Stretching zero-point energy of chloroacetyl bromide

Consider the 6 bonds of chloroacetyl bromide (SMILES O=C(Br)CCl), with the dihedral O–C–C–Cl near 115°, leaving out all other motion: 1 is C–Cl (1.791 Å, a = 1.66 Å⁻¹); 2 is C–C (1.521 Å, a = 1.91 Å⁻¹); 3 is C–O (1.183 Å, a = 2.28 Å⁻¹); 4 is C–Br (1.975 Å, a = 1.58 Å⁻¹); 5 is C–H (1.099 Å, a = 1.95 Å⁻¹); 6 is C–H (1.098 Å, a = 1.94 Å⁻¹). With Δrᵢ a bond's extension and aᵢ its Morse parameter, let xᵢ = aᵢΔrᵢ ∈ ℝ, pᵢ = −i∂/∂xᵢ and yᵢ = 1 − exp(−xᵢ). Wilson's kinetic matrix and B3LYP/def2-SVP force constants, rounded and without couplings under 0.4%, give symmetric matrices g and f. In cm⁻¹, H = p·gp + y·fy, with

p·gp = 5.2p₁² + 10.2p₂² + 12.8p₃² + 4.04p₄² + 68.9p₅² + 68.2p₆² − 3.3(p₁p₂ + p₂p₄) − 2.9(p₁p₅ + p₁p₆) − 7.1p₂p₃ − 3.5p₂p₅ − 3.2p₂p₆ − 5.3p₃p₄ − 3.8p₅p₆,
y·fy = 31000y₁² + 28600y₂² + 73600y₃² + 21300y₄² + 35600y₅² + 36300y₆² + 4100y₁y₂ + 1200(y₁y₄ + y₁y₅) + 880y₁y₆ + 7100y₂y₃ + 3700y₂y₄ + 860y₂y₅ + 440y₂y₆ + 14000y₃y₄.

Bound its lowest eigenvalue E. All claims are about this model, not about experiment.

Bounds, including any figure marked "at least", are rounded outwards (lower ones down, upper ones up); within lower bounds, ε and d·η/2 are rounded up, and the bonds' energies down. The percentages below come from the printed numbers.

Uncoupled, each bond would be a Morse oscillator with energy √(gᵢᵢfᵢᵢ) − gᵢᵢ/4, in all 400.197 + 537.561 + 967.408 + 292.336 + 1548.930 + 1556.373 = 5302.805. Since |2gᵢⱼpᵢpⱼ| ≤ ε(gᵢᵢpᵢ² + gⱼⱼpⱼ²) for ε = |gᵢⱼ|/√(gᵢᵢgⱼⱼ), and likewise for f, paying for the cross terms leaves the shares (0.619, 0.076, 0.32, 0.373, 0.828, 0.834) of the gᵢᵢ and (0.874, 0.757, 0.745, 0.724, 0.967, 0.979) of the fᵢᵢ. So E ≥ 294.5 + 129.35 + 472.88 + 152.06 + 1387.14 + 1407.51 = 3843.44, and with one quantum in bond 2 the next level is at least 4100.99.

Completing a square with any vector field F(x) gives p·gp ≥ div F − F·g⁻¹F. Take F = N(y − η) for a matrix N with diagonal d, so that div F = Σdᵢ(1 − yᵢ), and put η = f⁻¹d/2. What remains is a quadratic form, and

E ≥ tr N − d·η/2 whenever f − Nᵀg⁻¹N ⪰ 0.

For N = diag(279.8, 266, 670, 155.2, 1464.3, 1471.8) that matrix has the pivots 14500, 18200, 17400, 11200, 2670, 2.26, and E ≥ 4307.1 − 32.36. The choice N = √(gf) makes the matrix vanish. Its trace is half the sum of the harmonic frequencies 480.7, 762.5, 1040.4, 1926.0, 3094.8, 3183.4, which before their rounding is at least 5243.93. It has d = (392.60, 508.36, 952.41, 252.54, 1565.32, 1572.71) and η = (0.00507, 0.00710, 0.00582, 0.00326, 0.0218, 0.0216), whose unrounded values give d·η/2 ≤ 40.01.

From above, take the product of exp(−bᵢ(1 − mᵢ)xᵢ + bᵢyᵢ), with b = (77.21, 52.95, 75.83, 72.61, 22.73, 23.07) and means ⟨y⟩ = m = (0.00517, 0.00759, 0.00583, 0.00417, 0.0218, 0.0216). Its energy is 2631.92 (kinetic) + 2632.04 (variances) + 40.61 (m·fm). Ritz's method multiplies it by polynomials in y. Each distance below is to the best opposite bound, 5203.92 or 5204.23, relative to the anharmonic correction 40.01.

method | bound | distance | time
N diagonal | ≥ 4274.74 | 2320% | 30 ms
N on bonds that meet (24 entries) | ≥ 5190.5 | 34% | 50 ms
N full (36 entries) | ≥ 5203.92 | 0.77% | 10 ms
degree 0 (1 function) | ≤ 5304.6 | 252% | 40 ms
degree 2 (28 functions) | ≤ 5214.4 | 26% | 40 ms
degree 4 (210 functions) | ≤ 5205.4 | 3.7% | 60 ms
degree 6 (924 functions) | ≤ 5204.36 | 1.1% | 80 ms
degree 8 (3003 functions) | ≤ 5204.23 | 0.77% | 200 ms

Temple's inequality cannot start, since 4100.99 is 1100 below the trial energy. So 5203.92 ≤ E ≤ 5204.23 for chloroacetyl bromide, and the uncoupled value is too high by at least 98.

Forcing some entries of N to zero, and maximizing its trace again, shows what the 5 kinds of pair with the largest |NᵢⱼNⱼᵢ| are worth; the loss is the fall in the lower bound. Couplings are relative to the geometric mean of the diagonal, and the correlation of the y's is the Ritz state's.

pairs | bonds | in g | in f | correlation | loss
(2,3) | C–C, C–O | −0.311 | 0.077 | −0.183 | 180
(2,4) | C–C, C–Br | −0.257 | 0.075 | −0.191 | 120
(3,4) | C–O, C–Br | −0.369 | 0.177 | −0.240 | 140
(1,2) | C–Cl, C–C | −0.227 | 0.069 | −0.154 | 70
(5,6) | C–H, C–H | −0.028 | 0 | −0.014 | 43

For other masses, recalculate the full N, and the Ritz value at degree 8 with b and m adapted to the new g. A deuteron on bond 5 makes g₅₅ = 37.12 and 4792.93 ≤ E ≤ 4793.24. A deuteron on bond 6 makes g₆₆ = 36.75 and 4791.27 ≤ E ≤ 4791.58. In this model deuterium therefore prefers bond 6 (C–H), by at least 1.3 cm⁻¹.

Gaps and ratios use the printed bounds unless stated. Intermediate decimals and uncertified values are each rounded from full precision. The final lower bound is that of the full N, kept to eight decimals.